Which solvable potential comes closest to a harmonic trap with a Gaussian dimple?

In the continuum in three dimensions, H = −½∇² + V(r) (ħ = 1, unit mass), with V(r) = r²/2 − 5e^(−0.5r²). With n radial nodes, bound the levels (n = 0, ℓ = 3), (n = 1, ℓ = 2), (n = 0, ℓ = 4) and (n = 0, ℓ = 6) by pointwise comparison with solvable potentials. Errors, in brackets, are relative to the kinetic energy.

Bounds are rounded outwards (lower ones down, upper ones up). Errors and the gap come from the printed numbers.

Let U be V plus the centrifugal term. If U − W ≥ c everywhere, min–max puts each level above c plus W's level, and U − W ≤ c puts it below. Each c is proved in interval arithmetic, for rounded parameters. Only some of the forms tried are listed. On each side the last is the best, leaving aside any that barely improves on a simpler one. Errors are measured from the middle of the node count's interval.

For n = 0, ℓ = 3, U = r²/2 − 5e^(−0.5r²) + 6/r², and a validated node count gives 3.4691 < E < 3.4692, with a kinetic energy near 3.11.
- The pseudoharmonic form, W = ½[s(s − 1)/r² + b²r²], has the level ½[b(4n + 2s + 1)]. With s = 2.64 and b = 0.999: W = 2.1648/r² + 0.4990005r² and U − W ≥ 0.078, tightest at r ≈ 1.4. Adding ½[0.999·6.28] ≈ 3.137 gives E ≥ 3.21 (8.3%).
- The Pöschl–Teller form, W = ½[α²s(s − 1)/sinh²(αr) − α²b(b + 1) sech²(αr)], has the level ½[−α²(b − s − 2n)²] if b > s + 2n. With α = 0.44, s = 3.8 and b = 9.78: W = 1.029952/sinh²(0.44r) − 10.20546912 sech²(0.44r) and U − W ≥ 6.8993, tightest at r ≈ 1.2 and 2.1. Adding ½[−(0.44·5.98)²] ≈ −3.4616 gives E ≥ 3.437 (1.0%).
- Oscillator, with s = 4 and b = 1.41: W = 6/r² + 0.99405r² and U − W ≤ −2.59, tightest at r ≈ 1.8. Adding ½[1.41·9] ≈ 6.345 gives E ≤ 3.76 (9.4%).
- The trigonometric Rosen–Morse form, W = ½[s(s − 1)α²/sin²(αr) − bα cot(αr)], has the level ½[−b²/(2n + 2s)² + α²(n + s)²] inside a wall at π/α. With α = 0.48, s = 5.25 and b = 25.8: W = 2.5704/sin²(0.48r) − 6.192 cot(0.48r) and U − W ≤ 3.3282, tightest at r ≈ 2.0. Adding ½[2.52² − (25.8/10.5)²] ≈ 0.1564 gives E ≤ 3.485 (0.51%).
- From above, the search found no gain from moving s away from 4 in the oscillator form.
The gap is 1.5%. This is how far the two best curves lie from U:
r | 0.91 | 1.3 | 1.7 | 2.2 | 2.8
probability inside r | 2% | 16% | 48% | 83% | 98%
Pöschl–Teller, below | 0.0932 | 0.0017 | 0.0142 | 0.0022 | 0.2182
trigonometric Rosen–Morse, above | 0.0735 | 0.0095 | 0.0061 | 0.0034 | 0.0205

For n = 1, ℓ = 2, U = r²/2 − 5e^(−0.5r²) + 3/r², and a validated node count gives 4.4203 < E < 4.4204, with a kinetic energy near 3.29.
- Pseudoharmonic, with s = 1.83 and b = 1: W = 0.75945/r² + 0.5r² and U − W ≥ −0.887, tightest at r ≈ 1.1. Adding ½[1·8.66] ≈ 4.330 gives E ≥ 3.44 (30%).
- Pöschl–Teller, with α = 0.41, s = 2.88 and b = 11.3: W = 0.45508032/sinh²(0.41r) − 11.6821095 sech²(0.41r) and U − W ≥ 7.7982, tightest at r ≈ 0.85 and 2.5. Adding ½[−(0.41·6.42)²] ≈ −3.46424 gives E ≥ 4.333 (2.7%).
- Oscillator, with s = 3 and b = 1.24: W = 3/r² + 0.7688r² and U − W ≤ −1.736, tightest at r ≈ 2.1. Adding ½[1.24·11] ≈ 6.820 gives E ≤ 5.09 (20%).
- Trigonometric Rosen–Morse, with α = 0.53, s = 4.21 and b = 21.5: W = 1.898055345/sin²(0.53r) − 5.6975 cot(0.53r) and U − W ≤ 2.7979, tightest at r ≈ 0.86 and 2.5. Adding ½[2.7613² − (21.5/10.42)²] ≈ 1.6837 gives E ≤ 4.482 (1.9%).

For n = 0, ℓ = 4, U = r²/2 − 5e^(−0.5r²) + 10/r², and a validated node count gives 4.8320 < E < 4.8321, with a kinetic energy near 3.44.
- Pseudoharmonic, with s = 3.64 and b = 0.977: W = 4.8048/r² + 0.4772645r² and U − W ≥ 0.684, tightest at r ≈ 1.7 and 3.8. Adding ½[0.977·8.28] ≈ 4.045 gives E ≥ 4.72 (3.3%).
- Pöschl–Teller, with α = 0.3, s = 4.42 and b = 15.8: W = 0.680238/sinh²(0.3r) − 11.9448 sech²(0.3r) and U − W ≥ 10.6234, tightest at r ≈ 1.5 and 2.5. Adding ½[−(0.3·11.38)²] ≈ −5.8277 gives E ≥ 4.795 (1.1%).
- Oscillator, with s = 5 and b = 1.24: W = 10/r² + 0.7688r² and U − W ≤ −1.736, tightest at r ≈ 2.1. Adding ½[1.24·11] ≈ 6.820 gives E ≤ 5.09 (7.5%).
- Trigonometric Rosen–Morse, with α = 0.48, s = 5.95 and b = 24.6: W = 3.392928/sin²(0.48r) − 5.904 cot(0.48r) and U − W ≤ 2.9029, tightest at r ≈ 2.2. Adding ½[2.856² − (24.6/11.9)²] ≈ 1.9417 gives E ≤ 4.845 (0.38%).

For n = 0, ℓ = 6, U = r²/2 − 5e^(−0.5r²) + 21/r², and a validated node count gives 7.22435 < E < 7.22436, with a kinetic energy near 4.13.
- The Coulomb form, W = ½[s(s − 1)/r² − b/r], has the level ½[−b²/(2n + 2s)²]. With s = 7 and b = 38.8: W = 21/r² − 19.4/r and U − W ≥ 10.664, tightest at r ≈ 2.5. Adding ½[−(38.8/14)²] ≈ −3.840 gives E ≥ 6.82 (9.8%).
- Pseudoharmonic, with s = 5.97 and b = 0.952: W = 14.83545/r² + 0.453152r² and U − W ≥ 1.0506, tightest at r ≈ 2.0 and 3.1. Adding ½[0.952·12.94] ≈ 6.1594 gives E ≥ 7.210 (0.35%).
- Oscillator, with s = 7 and b = 1.07: W = 21/r² + 0.57245r² and U − W ≤ −0.658, tightest at r ≈ 2.7. Adding ½[1.07·15] ≈ 8.025 gives E ≤ 7.37 (3.5%).
- Trigonometric Rosen–Morse, with α = 0.45, s = 7.73 and b = 25.5: W = 5.267318625/sin²(0.45r) − 5.7375 cot(0.45r) and U − W ≤ 2.5439, tightest at r ≈ 2.1. Adding ½[3.4785² − (25.5/15.46)²] ≈ 4.68969 gives E ≤ 7.2336 (0.22%).

By these comparisons, the step from (n = 0, ℓ = 3) up to (n = 1, ℓ = 2) is between 0.84 and 1.05, which proves their order.